Relaxation rate of a birth–death process with cooperative self-activation

A count n = 0, 1, 2, … rises by one at rate b(n) = 4 + 8n²/(n² + 1) (inflow + cooperative self-activation) and falls by one at rate d(n) = 8 min(n, 4) + max(n − 4, 0) (service + impatience). Bound the generator's gap Δ, with no cut-off on n.

Bounds are rounded outwards (lower ones down, upper ones up), and the constant B in Hardy's inequality is rounded up. Percentages come from the printed bounds.

For any observable f, the differences f(n+1) − f(n) decay under a tridiagonal matrix whose row n is −d(n), a(n) = b(n) + d(n+1), −b(n+1). Constants drop out, so its lowest level is Δ. A positive trial vector with successive ratios v(n) gives Chen's Barta-type bound Δ ≥ inf κ(n), κ = a(n) − d(n)/v(n−1) − b(n+1)v(n).
With v = 1, κ = (n⁴ + 2n³ + 3n² − 14n − 6)/[(n² + 1)(n² + 2n + 2)] for n ≥ 4, and runs 4, 5.6, 7.2, 652/85, 185/221, 437/481, 873/925, …. Its least value is at n = 4, so Δ ≥ 185/221.
With v = 9/8, κ = (2n⁵ + 51n⁴ + 100n³ + 163n² − 190n − 32)/[18(n² + 1)(n² + 2n + 2)] for n ≥ 4, and runs 3, 467/90, 341/45, 8.90, 2.93, 3.10, 3.24, …. Its least value is at n = 4, so Δ ≥ 2.93.

From π(n+1)/π(n) = b(n)/d(n+1), the equilibrium π runs 0.522, 0.261, 0.130, 0.057, 0.020, 0.0069, 0.0024, …, with median 0. Hardy's inequality gives Δ ≥ 1/(4B), where B is the largest product of a tail's probability and the resistance Σ1/(πb) between it and the median. From the unrounded π, the largest is 0.4782 × 0.4791 for n ≥ 1. So Δ ≥ 1/(4 × 0.23) ≥ 1.08.

To force κ ≥ x, take p(n) = b(n+1)v(n) from the pivots p(n) = a(n) − x − b(n)d(n)/p(n−1):
n | b | d | a | p at x = 5.1, rounded down | at 5.2, up
0 | 4 | 0 | 12 | 6.9 | 6.8
1 | 8 | 8 | 24 | 9.62 | 9.39
2 | 10.4 | 16 | 34.4 | 12 | 11.5
3 | 11.2 | 24 | 43.2 | 15.7 | 14.7
4 | 196/17 | 32 | 757/17 | 15.9 | 14.3
5 | 152/13 | 33 | 594/13 | – | 13.6
6 | 436/37 | 34 | 1731/37 | – | 12.2
7 | 11.84 | 35 | 47.84 | – | 8.68
8 | 772/65 | 36 | 3177/65 | – | −5.58
As p(4) ≥ (4/3)b(5), continue with v = 4/3. Then κ(5 + j) − 5.1 ≥ (15j⁵ + 339j⁴ + 2943j³ + 12037j² + 21208j + 7538)/[60(j² + 12j + 37)(j² + 10j + 26)] ≥ 0, so Δ ≥ 5.1. The pivot −5.58 shows that a finite block has a level at or below 5.2, so Δ ≤ 5.2.

The same two tests, with x optimized:
pivots kept | tail v | Δ ≥ | Δ ≤ | width over the best upper bound | seconds
2 | 6/5 | 3.75 | 8.01 | 83% | 0.2
5 | 4/3 | 5.121 | 5.53 | 7.9% | 0.2
7 | 9/7 | 5.1424 | 5.27 | 2.5% | 0.2
10 | 11/9 | 5.14962 | 5.165 | 0.30% | 0.2
12 | 6/5 | 5.14994 | 5.1532 | 0.063% | 0.2
15 | 6/5 | 5.14999 | 5.15023 | 0.0047% | 0.2
17 | 7/6 | 5.15000 | 5.15004 | <0.001% | 0.2

So 5.15000 ≤ Δ ≤ 5.15004, a width of under 0.001% of the upper bound. Hardy reaches 21% of that bound, and v = 9/8 reaches 57%. The test function n has ⟨b⟩/Var n ≈ 6.52/1.25, about 1.01 times that bound (uncertified).